The order of the levels of the Cornell potential for strangeonium

In the continuum in three dimensions, H = −2∇² + V(r), in GeV and GeV⁻¹, for two quarks of mass 0.5, with V(r) = −0.25/r + 0.15r. A level's label starts with its number of radial nodes plus one. In what order do the lowest levels come, and how short a proof does each step have?

Bounds are rounded outwards (lower ones down, upper ones up), and each staircase's heights away from the curve that it bounds, sometimes with an extra margin. Gaps between levels come from the printed numbers.

At a fixed energy ε, w = √r times the radial function obeys w″ = Qw in the variable ln r, with Q = (ℓ + ½)² + 0.5r²(V − ε). By Sturm's theorem its zeros count the sector's levels below ε, and raising Q can only remove zeros. So a staircase above Q can prove that one level is below ε, and a staircase below Q that the next is above. The table lists consecutive levels from a validated integration, with the running number of states, not counting spin. It then gives the uncertified kinetic energy, the gap to the next level, between the middles of their intervals and relative to the lower one's kinetic energy, a separating ε, and the fewest steps found for the two staircases, with at most 60 each and round radii.

level | E between | states | ⟨T⟩ | gap | ε | steps
1s | 0.7406 and 0.7407 | 1 | 0.310 | 129% | 1.02 | 5 + 4
1p | 1.1408 and 1.1409 | 4 | 0.417 | 60% | 1.22 | 12 + 8
2s | 1.3917 and 1.3918 | 5 | 0.506 | 15% | 1.45 | 37 + 30
1d | 1.4698 and 1.4699 | 10 | 0.518 | 43% | 1.58 | 8 + 11
2p | 1.6936 and 1.6937 | 13 | 0.594 | 12% | 1.74 | 35 + 23
1f | 1.7627 and 1.7628 | 20 | 0.610 | 25% | 1.81 | 16 + 23
3s | 1.9133 and 1.9134 | 21 | 0.672 | 8.0% | – | none found
2d | 1.9673 and 1.9674 | 26 | 0.679 | 9.5% | 2.01 | 34 + 22
1g | 2.0320 and 2.0321 | 35 | 0.697 | – | – | –

Three of these pairs of staircases are written out below. On a step of height ±k², let a be k times its length in ln r. Then y = w′/w becomes k(y + k tanh a)/(k + y tanh a) for +k², and k(y − k tan a)/(k + y tan a) for −k². A finite first step starts w at y = k, and the last step adds a zero if it's entered with y < −k. A wall is an infinitely high step, which starts w at zero or ends the count. Each row gives the radius where a step ends, its height (proved in interval arithmetic), a, the new y and the zeros so far. The proof itself uses unrounded a and y.

For 1p < 1.22, Q = 0.005(450 − 25r − 122r² + 15r³), and a staircase above Q must give at least one zero:
r | height | a | y | zeros
1.6 | 2.26 | – | 1.503 | 0
2.25 | 0.8 | 0.3049 | 1.181 | 0
2.8 | −0.26 | 0.1115 | 0.8923 | 0
3.3 | −1.23 | 0.1822 | 0.5991 | 0
3.8 | −2.1 | 0.2044 | 0.2751 | 0
4.4 | −2.91 | 0.2501 | −0.1543 | 0
6.5 | −3.72 | 0.7526 | −2.119 | 0
7.4 | −1.68 | 0.1681 | −3.237 | 0
8.4 | 2.62 | 0.2052 | −4.887 | 0
9.9 | 14 | 0.6148 | −9.965 | 0
13.5 | 73.92 | 2.667 | 9.804 | 1
∞ | wall | – | – | 1

For 2s > 1.22, Q = 0.005(50 − 25r − 122r² + 15r³), and a staircase below Q must give at most one zero:
r | height | a | y | zeros
0.39 | 0.11 | – | 0.3317 | 0
0.83 | −0.24 | 0.3700 | 0.1122 | 0
1.3 | −0.78 | 0.3963 | −0.2444 | 0
1.8 | −1.52 | 0.4012 | −0.8378 | 0
2.55 | −2.8 | 0.5828 | −2.897 | 0
8 | −6.42 | 2.897 | −1.762 | 1
10 | −1.4 | 0.2640 | −3.484 | 1
∞ | 12.99 | – | k ≈ 3.604 | 1

For 1d < 1.58, Q = 6.25 − 0.125r − 0.79r² + 0.075r³, and a staircase above Q must give at least one zero:
r | height | a | y | zeros
2.85 | 6.26 | – | 2.502 | 0
3.9 | 1.22 | 0.3464 | 1.636 | 0
4.7 | −1.8 | 0.2503 | 0.9853 | 0
5.6 | −4 | 0.3504 | 0.2155 | 0
8.4 | −6.05 | 0.9973 | −3.163 | 0
9.9 | 0.36 | 0.09858 | −6.442 | 0
12.5 | 27.74 | 1.228 | 67.09 | 1
∞ | wall | – | – | 1

For 2p > 1.58, Q = 0.005(450 − 25r − 158r² + 15r³), and a staircase below Q must give at most one zero:
r | height | a | y | zeros
1.25 | 1 | – | 1.000 | 0
1.8 | −0.1 | 0.1153 | 0.7051 | 0
2.25 | −1.2 | 0.2444 | 0.3721 | 0
2.85 | −2.8 | 0.3956 | −0.2988 | 0
3.4 | −4.4 | 0.3701 | −1.178 | 0
4.2 | −6.7 | 0.5470 | −3.810 | 0
8.9 | −11.7 | 2.569 | −0.9330 | 1
9.9 | −8.6 | 0.3123 | −2.095 | 1
11 | −3.7 | 0.2027 | −3.208 | 1
12.5 | 5.1 | 0.2887 | −4.283 | 1
∞ | 23.7 | – | k ≈ 4.868 | 1

For 1f < 1.81, Q = 0.005(2450 − 25r − 181r² + 15r³), and a staircase above Q must give at least one zero:
r | height | a | y | zeros
3.1 | 12.26 | – | 3.501 | 0
4 | 5.4 | 0.5923 | 2.630 | 0
4.6 | 2.08 | 0.2016 | 2.141 | 0
5.2 | −0.17 | 0.05055 | 1.679 | 0
5.7 | −2.32 | 0.1398 | 1.268 | 0
6.2 | −3.97 | 0.1675 | 0.8403 | 0
6.7 | −5.43 | 0.1807 | 0.3889 | 0
7.3 | −6.65 | 0.2212 | −0.1847 | 0
8.9 | −7.67 | 0.5488 | −1.958 | 0
9.7 | −5.66 | 0.2048 | −2.958 | 0
10.5 | −2.01 | 0.1124 | −4.078 | 0
11 | 1.2 | 0.05096 | −4.962 | 0
12 | 10.04 | 0.2757 | −7.101 | 0
13.5 | 30.16 | 0.6468 | −15.07 | 0
17 | 117.06 | 2.494 | 11.76 | 1
∞ | wall | – | – | 1

For 3s > 1.81, Q = 0.005(50 − 25r − 181r² + 15r³), and a staircase below Q must give at most two zeros:
r | height | a | y | zeros
0.17 | 0.2 | – | 0.4472 | 0
0.34 | 0.1 | 0.2192 | 0.3949 | 0
0.56 | −0.1 | 0.1578 | 0.2875 | 0
0.72 | −0.3 | 0.1377 | 0.1973 | 0
0.87 | −0.5 | 0.1338 | 0.09839 | 0
1.05 | −0.8 | 0.1682 | −0.05251 | 0
1.2 | −1.1 | 0.1400 | −0.2018 | 0
1.4 | −1.5 | 0.1888 | −0.4500 | 0
1.65 | −2.1 | 0.2381 | −0.8670 | 0
1.95 | −2.9 | 0.2845 | −1.604 | 0
2.25 | −3.8 | 0.2790 | −2.829 | 0
2.7 | −5.3 | 0.4197 | −8.537 | 0
4.2 | −10.7 | 1.445 | 1.751 | 1
4.7 | −12.6 | 0.3993 | 0.2096 | 1
5.3 | −14.7 | 0.4606 | −1.648 | 1
6 | −16.9 | 0.5100 | −5.089 | 1
10 | −20.3 | 2.302 | −0.02745 | 2
11 | −16.6 | 0.3883 | −1.699 | 2
12 | −10.9 | 0.2873 | −3.154 | 2
13 | −2 | 0.1132 | −4.440 | 2
14 | 10.4 | 0.2390 | −5.441 | 2
16 | 26.9 | 0.6926 | −6.284 | 2
∞ | 73.7 | – | k ≈ 8.585 | 2